Classical Heisenberg spins on the square lattice, with J₁, J₂, J₄, J₅ and J₆

The infinite square lattice consists of the integer points (x, y), with metric R² = x² + y². Each site has a classical unit vector S in three dimensions, and H = Σ J Sᵢ·Sⱼ, counting each pair once, with couplings labelled by symmetry class.

class | R² | example | pairs per site
1 | 1 | (0,0) to (1,0) | 2
2 | 2 | (0,0) to (1,1) | 2
4 | 5 | (0,0) to (2,1) | 4
5 | 8 | (0,0) to (2,2) | 2
6 | 9 | (0,0) to (3,0) | 2

Bound the ground-state energy per site, E₀, for (J₁, J₂, J₄, J₅, J₆) = (−5, 2, −1, −1, −1), (4, 1, −1, −1, 1), (6, 2, 1, 1, −1) and (−4, −2, 1, 1, 1).

Decimal bounds are rounded outwards (lower ones down, upper ones up). Gaps come from the printed bounds.

The Luttinger–Tisza method relaxes |S| = 1 on every site to ⟨|S|²⟩ = 1 on average. The energy is then a quadratic form in Fourier modes, so E₀ ≥ min λ(k), where λ is Λ = ½ Σ J e^(ik·r), summed over the separations r. Here k·r = ux + vy.
Λ = J₁(cos u + cos v) + 2J₂ cos u cos v + 2J₄(cos 2u cos v + cos u cos 2v) + 2J₅ cos 2u cos 2v + J₆(cos 3u + cos 3v)

Symmetric points of the zone give:
k₁ = (0°, 0°): 2J₁ + 2J₂ + 4J₄ + 2J₅ + 2J₆
k₂ = (180°, 0°): 2J₅ − 2J₂
k₃ = (180°, 180°): 2J₂ + 2J₅ − 2J₁ − 4J₄ − 2J₆

For (−5, 2, −1, −1, −1), in terms of each class's mean C = ⟨Sᵢ·Sⱼ⟩, the energy per site is E = −10C₁ + 4C₂ − 4C₄ − 2C₅ − 2C₆ ≥ −22. A squared sum of the spins a, b, c, … of a cluster is never negative, and averaging it over the cluster's symmetry images constrains these means. Brackets give the classes of its pairs. Elaborate squares can do better than simple ones, but are listed only where they match the best bound from λ.
On the triangle a (0,0), b (3,0), c (1,1) [ac in class 2; bc in 4; ab in 6], ⟨|a − 2b + c|²⟩ = 6 + 2C₂ − 4C₄ − 4C₆, so L₁ = 3 + C₂ − 2C₄ − 2C₆ ≥ 0.
On the triangle a (0,0), b (1,0), c (2,1) [ab in 1; bc in 2; ac in 4], ⟨|b + c − 2a|²⟩ = 6 − 4C₁ + 2C₂ − 4C₄, so L₂ = 3 − 2C₁ + C₂ − 2C₄ ≥ 0.
On (0,0), (1,0), (0,1) [ab, ac in 1; bc in 2], ⟨|2a − b − c|²⟩ = 6 − 8C₁ + 2C₂, so L₃ = 3 − 4C₁ + C₂ ≥ 0. So E + 14 = L₁ + L₂ + 2L₃ + 2(1 − C₅) ≥ 0.
In floating point, λ = −14, −6, 18 at the symmetric points. The least found is −14, at k₁.
Collinear spins at azimuth k·r on the site at r, with k = (0°, 0°), all at polar angle 90° (as whenever none is given), have C = (1, 1, 1, 1, 1) and E = −14. So E₀ = −14. Relative to the size of the upper bound, the gaps were 57% (bonds) and 0 (squares).

For (4, 1, −1, −1, 1), E = 8C₁ + 2C₂ − 4C₄ − 2C₅ + 2C₆ ≥ −18.
On the square a (0,0), b (1,0), c (0,1), d (1,1) [ab, ac, bd, cd in 1; ad, bc in 2], ⟨|a + b + c + d|²⟩ = 4 + 8C₁ + 4C₂, so L₄ = 1 + 2C₁ + C₂ ≥ 0.
On a (0,−1), b (1,0), c (2,0), d (1,1), e (2,1), f (0,2) [bc, bd, ce, de in 1; ab, be, cd, df in 2; ac, ad, bf, ef in 4; ae, cf in 5; af in 6], ⟨|b + c + d + e − a − f|²⟩ = 6 + 8C₁ − 8C₄ − 4C₅ + 2C₆, so L₅ = 3 + 4C₁ − 4C₄ − 2C₅ + C₆ ≥ 0. So E + 6 = 2L₄ + L₅ + (1 + C₆) ≥ 0.
Here λ = 6, −4, −6 at the symmetric points. The least found is −6, at k₃.
Coplanar spins with k = (180°, 60°) have C = (−1/4, −1/2, 1/2, −1/2, −1) and E = −6. So E₀ = −6. The gaps were 200% (bonds) and 0 (squares). The lower bound used only ⟨|S|²⟩ = 1, so it holds for every mode. The uniform mode has eigenvalue 6, so at magnetization M, E ≥ −6 + 12M², and a field h ≥ 24, which adds −hM, saturates the spins.

For (6, 2, 1, 1, −1), E = 12C₁ + 4C₂ + 4C₄ + 2C₅ − 2C₆ ≥ −24.
On a (0,0), b (1,0), c (0,1), d (2,2) [ab, ac in 1; bc in 2; bd, cd in 4; ad in 5], L₆ = ⟨|2a + b + c + d|²⟩ = 7 + 8C₁ + 2C₂ + 4C₄ + 4C₅ ≥ 0.
On a (1,0), b (2,0), c (0,1), d (1,1), e (0,2) [ab, ad, cd, ce in 1; ac, bd, de in 2; ae, bc in 4; be in 5], L₇ = ⟨|a + b + c + d + e|²⟩ = 5 + 8C₁ + 6C₂ + 4C₄ + 2C₅ ≥ 0.
On a (0,−2), b (−2,0), c (1,0), d (0,1) [cd in 2; ac, bd in 4; ab in 5; ad, bc in 6], ⟨|b + d − a − c|²⟩ = 4 − 2C₂ + 4C₄ − 2C₅ − 4C₆, so L₈ = 2 − C₂ + 2C₄ − C₅ − 2C₆ ≥ 0.
On a (−1,0), b (0,0), c (2,0), d (0,2), e (1,2) [ab, de in 1; bc, bd in a further class 3, with R² = 4; ad, be, ce in 4; ae, cd in 5; ac in 6], ⟨|2a + b − c + d + e|²⟩ = 8 + 6C₁ + 4C₄ + 2C₅ − 4C₆, so L₉ = 4 + 3C₁ + 2C₄ + C₅ − 2C₆ ≥ 0. So E + 135/14 = (22/7)L₄ + (3/7)L₆ + (1/14)L₇ + (3/7)L₈ + (4/7)L₉ ≥ 0.
Here λ = 20, −2, −8 at the symmetric points. A numerical search suggests the line k = (q, q). Along it, with t = cos q, λ = 8t⁴ − 4t² + 14t + 2, which is least at t = −0.8683. The least found is −8.6245, at k = (150.3°, 150.3°). A grid of N steps along each reciprocal period misses at most B(2π/N)²/8, where B sums bounds on Λ's second derivatives in those phases. With B = 74, the grids N = 8, 64, 8192 (refined only where needed, in interval arithmetic) have the least λ = −8.5355, −8.6184, −8.6245, and so prove E₀ ≥ −14.3, −8.708, −8.6246.
Coplanar spins with k = (150.3°, 150.3°) have C = (−0.86863, 0.75452, −0.44217, 0.25912, −0.01571) and E ≤ −8.6245. So −8.6246 ≤ E₀ ≤ −8.6245. The gaps were 178% (bonds), 12% (squares) and 0.0012% (Luttinger–Tisza, all from the grid and rounding).

For (−4, −2, 1, 1, 1), E = −8C₁ − 4C₂ + 4C₄ + 2C₅ + 2C₆ ≥ −20.
On the sites of L₄, ⟨|a − b − c + d|²⟩ = 4 − 8C₁ + 4C₂, so L₁₀ = 1 − 2C₁ + C₂ ≥ 0.
On a (−2,0), b (1,0), c (0,1), d (0,2) [cd in 1; bc in 2; ac, bd in 4; ad in 5; ab in 6], L₁₁ = ⟨|a + b − c + 2d|²⟩ = 7 − 4C₁ − 2C₂ + 2C₄ + 4C₅ + 2C₆ ≥ 0.
On a (0,−1), b (0,0), c (1,0), d (2,0), e (0,1) [ab, bc, be, cd in 1; ac, ce in 2; ae, bd in 3; ad, de in 4], L₁₂ = ⟨|a − b − c + d + e|²⟩ = 5 − 4C₁ − 4C₂ + 4C₄ ≥ 0.
On the sites of L₈, ⟨|a + b + c + d|²⟩ = 4 + 2C₂ + 4C₄ + 2C₅ + 4C₆, so L₁₃ = 2 + C₂ + 2C₄ + C₅ + 2C₆ ≥ 0.
On the sites of L₁₁, ⟨|a + b − c + d|²⟩ = 4 − 2C₁ − 2C₂ + 2C₅ + 2C₆, so L₁₄ = 2 − C₁ − C₂ + C₅ + C₆ ≥ 0. So E + 311/32 = (5/4)L₁₀ + (1/16)L₁₁ + (29/32)L₁₂ + (1/8)L₁₃ + (13/8)L₁₄ ≥ 0.
Here λ = −4, 6, 0 at the symmetric points. The least found is −9.0858, at k = (60°, 24.1°). With B = 70, the grids N = 8, 64, 8192 have the least λ = −9.0711, −9.0818, −9.0858, and so prove E₀ ≥ −14.5, −9.167, −9.0859.
Coplanar spins with k = (60°, 24.1°) have C = (0.7064, 0.4564, −0.0616, −0.3333, −0.3480) and E ≤ −9.0858. So −9.0859 ≤ E₀ ≤ −9.0858. The gaps were 120% (bonds), 7.0% (squares) and 0.0011% (Luttinger–Tisza, all from the grid and rounding).